Charge transfer with three strictly correlated electrons on 6 sites of a simple cubic lattice

A finite lattice model has three electrons, at most one per site. The sites are A (1,0,0), B (0,0,1), C (1,0,1), D (0,1,1), E (1,1,1), F (1,1,2). The Coulomb pair energy 36/r is rounded to w = 36, 25, 21, 16 at squared distances r² = 1, 2, 3, 5. For 0 ≤ x ≤ 0.85 the mean occupations are ρ = A 0.65, B 0.75, C 0.35, D x, E 0.4, F 0.85 − x. A plan is a mixture of configurations (lists of occupied sites) with these means, and V(x) is the least mean repulsion of any plan.

The pair energies are
   B  C  D  E  F
A 25 36 21 25 16
B    36 36 25 21
C       25 36 25
D          36 25
E             36

Lower bounds. For a potential u on the sites, let c be the least of repulsion minus summed u over the 20 configurations. Averaging over a plan gives V(x) ≥ c + Σ u_i ρ_i(x), a line of slope u_D − u_F. Each u below is optimal at the stated x, and a configuration that attains c is in brackets.
1. At x = 0, u = (2, 7, 22, 0, 22, 9) has c = 75 − 31 = 44 (ABE) and Σuρ = 30.7 − 9x, so V ≥ 74.7 − 9x.
2. At x = 0.85, u = (7, 22, 22, 29, 22, 0) has c = 82 − 58 = 24 (ABD) and Σuρ = 37.55 + 29x, so V ≥ 61.55 + 29x.
3. Lines 1 and 2 cross at x ≈ 0.35, where u = (0, 22, 20, 15, 13, 0) has c = 75 − 35 = 40 (ABE) and Σuρ = 28.7 + 15x, so V ≥ 68.7 + 15x.
4. Lines 2 and 3 cross at x ≈ 0.51, where u = (7, 22, 22, 20, 13, 0) has c = 82 − 49 = 33 (ABD) and Σuρ = 33.95 + 20x, so V ≥ 66.95 + 20x.

Upper bounds. At both ends, and wherever the highest line changes, a plan attains it:
x = 0: 0.25 ABF + 0.25 ACF + 0.25 BEF + 0.15 ABE + 0.1 BCF costs 0.25·62 + 0.25·77 + 0.25·82 + 0.15·75 + 0.1·82 = 74.7.
Lines 1 and 3, x = 6/24 = 0.25: 0.4 ABE + 0.25 ABF + 0.25 CDF + 0.1 BCF costs 0.4·75 + 0.25·62 + 0.25·75 + 0.1·82 = 72.45.
Lines 3 and 4, x = 1.75/5 = 0.35: 0.4 ABE + 0.25 ABF + 0.25 CDF + 0.1 BCD costs 0.4·75 + 0.25·62 + 0.25·75 + 0.1·97 = 73.95.
Lines 4 and 2, x = 5.4/9 = 0.6: 0.4 ABE + 0.25 ABD + 0.25 CDF + 0.1 BCD costs 0.4·75 + 0.25·82 + 0.25·75 + 0.1·97 = 78.95.
x = 0.85: 0.5 ABD + 0.25 CDE + 0.15 ABE + 0.1 BCD costs 0.5·82 + 0.25·97 + 0.15·75 + 0.1·97 = 86.2.
Mixing neighbouring plans attains it in between, so V is exact throughout. Its greatest sag below its end-to-end chord is 5.63, and relative to that the largest gap was 41% with 2 lines and 14% with 3.

At a kink two potentials are optimal, so their difference stops a combination of counts n from fluctuating:
x | slope | in every optimal plan
0.25 | −9 → 15 | 24n(BD) + 7n(AC) = 31
0.35 | 15 → 20 | 7n(A) + 5n(D) + 2n(C) = 7, and also n(AD) = 1
0.6 | 20 → 29 | n(DE) = 1
For any bias b between −9 and 15, V(x) − bx is least at x = 0.25.